Choosing moments to bound the energy of a six-site cluster with 11 bonds in the Hubbard model

The six sites have one orbital each, and the 11 bonds are 1–2–3–4–5–6, 1–3, 1–4, 2–4, 2–5, 2–6 and 4–6. The Hamiltonian is H = −t Σ hᵢⱼ + U Σ nᵢ↑nᵢ↓, where hᵢⱼ = Σσ (c†ᵢσ cⱼσ + h.c.) hops along a bond. Here t = 1 and U = 4, so energies are in units of t.

E₀ is the lowest energy of this finite lattice model with four electrons. Which of nine families of constraints raise a lower bound on it most?

Bounds are rounded outwards (lower ones down, upper ones up). Unless stated otherwise, gaps and percentages come from the printed numbers.

The one-electron levels are −3.828, −1, 1 (three times) and 1.828, so four free electrons close a shell below a gap of 2.000, at a total of −9.66. With the interaction, the best determinant found, which breaks spin symmetry with |n↑ − n↓| up to 0.35, gives E₀ ≤ −6.96579, and a numerical eigenvector of spin 0 over 225 determinants gives E₀ ≤ −7.77459. Their difference, 0.80880, serves as the correlation energy.

A ground state makes the matrix ⟨A†B⟩ positive semidefinite for A, B in any list of operators, and has ⟨A†(Σnᵢ − 4)⟩ = 0, so the least ⟨H⟩ under these conditions is a lower bound. The first list has 1, cᵢσ, nᵢ, nᵢ↑nᵢ↓, cᵢ↑cᵢ↓, the spins Sᵢ and their adjoints. Averaging over spin rotations and the 16 permutations of the sites that preserve H leaves 29 unknown moments, and the bound is −9.65686, which up to rounding is no better than dropping the interaction. No state has the optimal moments found. They make site 1 empty, single and double with probabilities p₀ = 0.250, p₁ = 0.750 and p₂ = 0.000, for which Cauchy–Schwarz limits √(⟨h₁₂⟩² + ⟨h₁₃⟩² + ⟨h₁₄⟩²) to √(8p₁)(√p₀ + √p₂) = 1.22, yet they have √(0.707² + 1.500² + 0.707²) = 1.80.

At site 1 the equations of motion are
  [c₁↑, H] = −c₂↑ − c₃↑ − c₄↑ + 4n₁↓c₁↑,
  [n₁↓c₁↑, H] = 4n₁↓c₁↑ − (n₁↓c₂↑ − S⁻₁c₂↓ + c†₂↓c₁↑c₁↓) − (n₁↓c₃↑ − S⁻₁c₃↓ + c†₃↓c₁↑c₁↓) − (n₁↓c₄↑ − S⁻₁c₄↓ + c†₄↓c₁↑c₁↓).
They suggest some of these nine candidates, each taken together with adjoints, spin-rotated images and i ↔ j:
- Hubbard operators: nᵢ↓cᵢ↑ on the 6 sites
- bond hops: c†ᵢσ cⱼσ′ on the 11 bonds
- spin-dressed electrons: Sᶻᵢcⱼ↑ + S⁻ᵢcⱼ↓ on the 11 bonds
- pair-dressed holes: c†ⱼ↓cᵢ↑cᵢ↓ on the 11 bonds
- spin-3/2 operators: S⁺ᵢcⱼ↓ on the 11 bonds
- spin-dressed Hubbard operators: Sᶻᵢ(nⱼ↓ − ½)cⱼ↑ + S⁻ᵢ(nⱼ↑ − ½)cⱼ↓ on the 11 bonds
- distant spin dressings: Sᶻᵢcₖ↑ + S⁻ᵢcₖ↓ on the 4 pairs i, k two bonds apart
- distant pair dressings: c†ₖ↓cᵢ↑cᵢ↓ on the 4 pairs i, k two bonds apart
- two-site density matrices: ρ ⪰ 0 on the 11 bonds

Each round tries every candidate left. The table gives the share of the remaining gap that it closes, and the best is kept. A row ends when its family is kept. We stop after six rounds. Figures for sets whose bounds aren't printed use unrounded values.

candidate | round 1 | round 2 | round 3 | round 4 | round 5 | round 6
Hubbard operators | 90%
bond hops | 85% | 49% | 26% | 20% | 32% | 13%
spin-dressed electrons | 0% | 81%
pair-dressed holes | 73% | 17% | 49% | 47%
spin-3/2 operators | 0% | 0% | 48% | 46% | 33% | 30%
spin-dressed Hubbard operators | 0% | 33% | 61%
distant spin dressings | 0% | 44% | 24% | 45% | 40% | 47%
distant pair dressings | 3% | 12% | 6% | 8% | 37% | 19%
two-site density matrices | 62% | 14% | 35% | 10% | 47%

round | added | moments | largest block | seconds for the kept set | E₀ ≥ | gap/correlation energy
1 | Hubbard operators | 38 | 4 | 0.07 | −7.96662 | 24%
2 | spin-dressed electrons | 75 | 8 | 0.08 | −7.81023 | 4.4%
3 | spin-dressed Hubbard operators | 125 | 12 | 0.1 | −7.78848 | 1.7%
4 | pair-dressed holes | 191 | 16 | 0.2 | −7.78198 | 0.91%
5 | two-site density matrices | 191 | 16 | 0.2 | −7.77851 | 0.48%
6 | distant spin dressings | 218 | 18 | 0.2 | −7.77668 | 0.26%

The spin-dressed electrons work together with the Hubbard operators: they raise the bound by under 0.001 in round 1, but by 0.15639 in round 2. Once the Hubbard operators are in, the gain from bond hops falls from 1.600 to 0.095. Leaving one family out of the final set multiplies its gap by 24 (Hubbard operators), 14 (spin-dressed electrons), 2.7 (spin-dressed Hubbard operators), 2.7 (pair-dressed holes), 2.1 (two-site density matrices) and 1.88 (distant spin dressings).

Here are some uncertified moments of the optima found, beside the symmetry-averaged trial state's. Spin correlations are left out where the energy needn't fix them yet.

moment | round 1 | round 2 | round 6 | trial state
⟨n₁⟩ | 0.717 | 0.737 | 0.739 | 0.739
⟨n₂⟩ | 0.566 | 0.525 | 0.522 | 0.522
⟨n₁↑n₁↓⟩ | 0.044 | 0.055 | 0.057 | 0.057
⟨n₂↑n₂↓⟩ | 0.037 | 0.038 | 0.039 | 0.039
⟨h₁₂⟩ | 0.699 | 0.683 | 0.680 | 0.680
⟨h₁₃⟩ | 1.228 | 1.264 | 1.273 | 1.274
⟨h₂₄⟩ | 0.924 | 1.002 | 1.006 | 1.006
⟨S₁·S₂⟩ | – | −0.058 | −0.051 | −0.051
⟨S₁·S₃⟩ | – | −0.312 | −0.313 | −0.313
⟨S₂·S₄⟩ | – | −0.126 | −0.129 | −0.129

The mean occupations per one-electron orbital, each rounded on its own, are:

level | round 1 | round 2 | round 6 | trial state
−3.828 | 1.977 | 1.942 | 1.937 | 1.936
−1.000 | 1.712 | 1.813 | 1.827 | 1.829
1.000 | 0.103 | 0.078 | 0.075 | 0.074
1.828 | 0.001 | 0.010 | 0.012 | 0.012

With the multipliers checked in interval arithmetic, the families kept give −7.77668 ≤ E₀ ≤ −7.77459. For other values of U, here is the bracket with the first list and Hubbard operators, and the share of it that one more family closes.

U | −8 | −2 | 1 | 2 | 8 | 16
E₀ ≤ | −19.328 | −11.310 | −9.033 | −8.524 | −6.907 | −6.159
E₀ ≥ | −19.908 | −11.416 | −9.056 | −8.599 | −7.238 | −6.517
bond hops | 20% | 33% | 45% | 48% | 51% | 51%
spin-dressed electrons | 25% | 51% | 78% | 80% | 82% | 83%
pair-dressed holes | 25% | 26% | 20% | 18% | 17% | 19%
spin-3/2 operators | 0% | 0% | 0% | 0% | 0% | 0%
spin-dressed Hubbard operators | 16% | 24% | 32% | 32% | 41% | 59%
distant spin dressings | 7% | 31% | 41% | 42% | 45% | 46%
distant pair dressings | 12% | 25% | 19% | 16% | 8% | 6%
two-site density matrices | 19% | 23% | 19% | 17% | 25% | 36%